Four estimates tested against bounds for atoms coupled to cavities on an open chain of four sites

The bonds ⟨ij⟩ are 1–2, 2–3, 3–4. N bosonic excitations hop by −Σ t(bᵢ†bⱼ + bⱼ†bᵢ). On sites 1 and 4 a two-level atom holds at most one, at energy δ, and elsewhere a cavity holds any number, at energy 0. On which side of the lowest eigenvalue E₀ do the usual estimates from three moments of a state φ fall?
  (a) N = 3; t = 2; δ = 1; φ is built from a configuration of lowest energy
  (b) N = 3; t = 1; δ = 1; φ is built from a configuration of lowest energy

Bounds are rounded outwards (lower ones down, upper ones up), while estimates and Ritz values are rounded to the nearest. Percentages come from the rounded numbers as printed.

(a) Use the symmetric wavefunction ψ of the N positions, labelled by the sites' occupations. A hop from a site with n bosons then carries a factor n. No off-diagonal element is positive, so by Perron–Frobenius some ground state is nonnegative and has every symmetry. Up to the site permutation (1 4)(2 3), the amplitudes (with their weights) are ψ₁ on 1200 (6), ψ₂ on 1110 (12), ψ₃ on 1101 (12), ψ₄ on 1020 (6), ψ₅ on 0300 (2), ψ₆ on 0210 (6). The weight w counts the configurations that share an amplitude, times N!/Π nᵢ!. H is symmetric for the squared norm Σ wψ², and ⟨H⟩ = Σ wψ(Hψ)/Σ wψ². On the amplitudes, H acts as
  (Hψ)₁ = ψ₁ − 4ψ₂ − 2ψ₅
  (Hψ)₂ = −2ψ₁ + ψ₂ − 2ψ₃ − 2ψ₄ − 2ψ₆
  (Hψ)₃ = −2ψ₂ − 2ψ₄
  (Hψ)₄ = −4ψ₂ − 4ψ₃ + ψ₄ − 2ψ₆
  (Hψ)₅ = −6ψ₁ − 6ψ₆
  (Hψ)₆ = −4ψ₂ − 2ψ₄ − 2ψ₅ − 4ψ₆

φ = (0, 0, 0, 0, 1, 0) has Hφ = (−2, 0, 0, 0, 0, −2) and H²φ = (−2, 8, 0, 4, 24, 8). Its means of H, H² and H³ are 0/2, 48/2, −72/2, so its energy is η = 0, with variance σ² = 24 and third central moment κ = −36. In the span of φ and Hφ, the Ritz values are η + y ± √(y² + σ²) with y = κ/(2σ²), here −3/4 ± √(9/16 + 24) ≈ −5.706, 4.206, and φ's squared overlap with the lower state is p = [1 + y/√(y² + σ²)]/2 ≈ 0.424.

For any positive ψ, the lowest level is a weighted average of the entry-by-entry ratios Hψ/ψ, as the overlap of ψ with that nonnegative ground state shows. So the least ratio is a lower bound (Barta), while ⟨H⟩ is an upper bound. ψ = (23, 26, 13, 29, 58, 60) gives Hψ = (−197, −224, −110, −247, −498, −518), with ratios of about −8.57, −8.62, −8.46, −8.52, −8.59, −8.63. The least gives E₀ ≥ −259/30 ≥ −8.6334, and ⟨H⟩ = (−27186 − 69888 − 17160 − 42978 − 57768 − 186480)/(3174 + 8112 + 2028 + 5046 + 6728 + 21600) ≤ −8.5987.

Hence −8.6334 ≤ E₀ ≤ −8.5987, a gap of 0.40% of the trial energy's depth below the best unsymmetrized configuration (at 0). Numerically (uncertified) E₀ ≈ −8.5991, so the lower bound has 99% of the slack.

Set against that enclosure, the estimates from φ (with the Ritz values and p unrounded) are
  Weinstein, η − σ: −4.899, above E₀
  Temple, η − σ²/(β − η) with the upper Ritz value for β: −5.706, above E₀
  Davidson, which multiplies the lower Ritz value's gain on η by 2 − p: −8.991, below E₀
  connected moments, η − σ⁴/κ: 16.000, above E₀
Temple's formula has returned the lower Ritz value, an upper bound: it needs a β that is at most the second level. Weinstein's interval η ± σ always holds some level, but here not the lowest.

(b) Now
  (Hψ)₁ = ψ₁ − 2ψ₂ − ψ₅
  (Hψ)₂ = −ψ₁ + ψ₂ − ψ₃ − ψ₄ − ψ₆
  (Hψ)₃ = −ψ₂ + ψ₃ − ψ₄
  (Hψ)₄ = −2ψ₂ − 2ψ₃ + ψ₄ − ψ₆
  (Hψ)₅ = −3ψ₁ − 3ψ₆
  (Hψ)₆ = −2ψ₂ − ψ₄ − ψ₅ − 2ψ₆

φ = (0, 0, 0, 0, 1, 0) has Hφ = (−1, 0, 0, 0, 0, −1) and H²φ = (−1, 2, 0, 1, 6, 2). Its means of H, H² and H³ are 0/2, 12/2, −6/2, so η = 0, with σ² = 6 and κ = −3. The Ritz values are −1/4 ± √(1/16 + 6) ≈ −2.712, 2.212, and p ≈ 0.449.

ψ = (20, 22, 9, 24, 58, 59) gives Hψ = (−82, −90, −37, −97, −237, −244), with ratios of about −4.1, −4.09, −4.11, −4.04, −4.09, −4.14. The least gives E₀ ≥ −244/59 ≥ −4.1356, and ⟨H⟩ = (−9840 − 23760 − 3996 − 13968 − 27492 − 86376)/(2400 + 5808 + 972 + 3456 + 6728 + 20886) ≤ −4.1101.

Hence −4.1356 ≤ E₀ ≤ −4.1101, a gap of 0.62% of the trial energy's depth below the best unsymmetrized configuration (at 0). Numerically E₀ ≈ −4.1103, so the lower bound has over 99% of the slack.

Set against that enclosure, the estimates from φ (with the Ritz values and p unrounded) are
  Weinstein: −2.449, above E₀
  Temple: −2.712, above E₀
  Davidson: −4.206, below E₀
  connected moments: 12.000, above E₀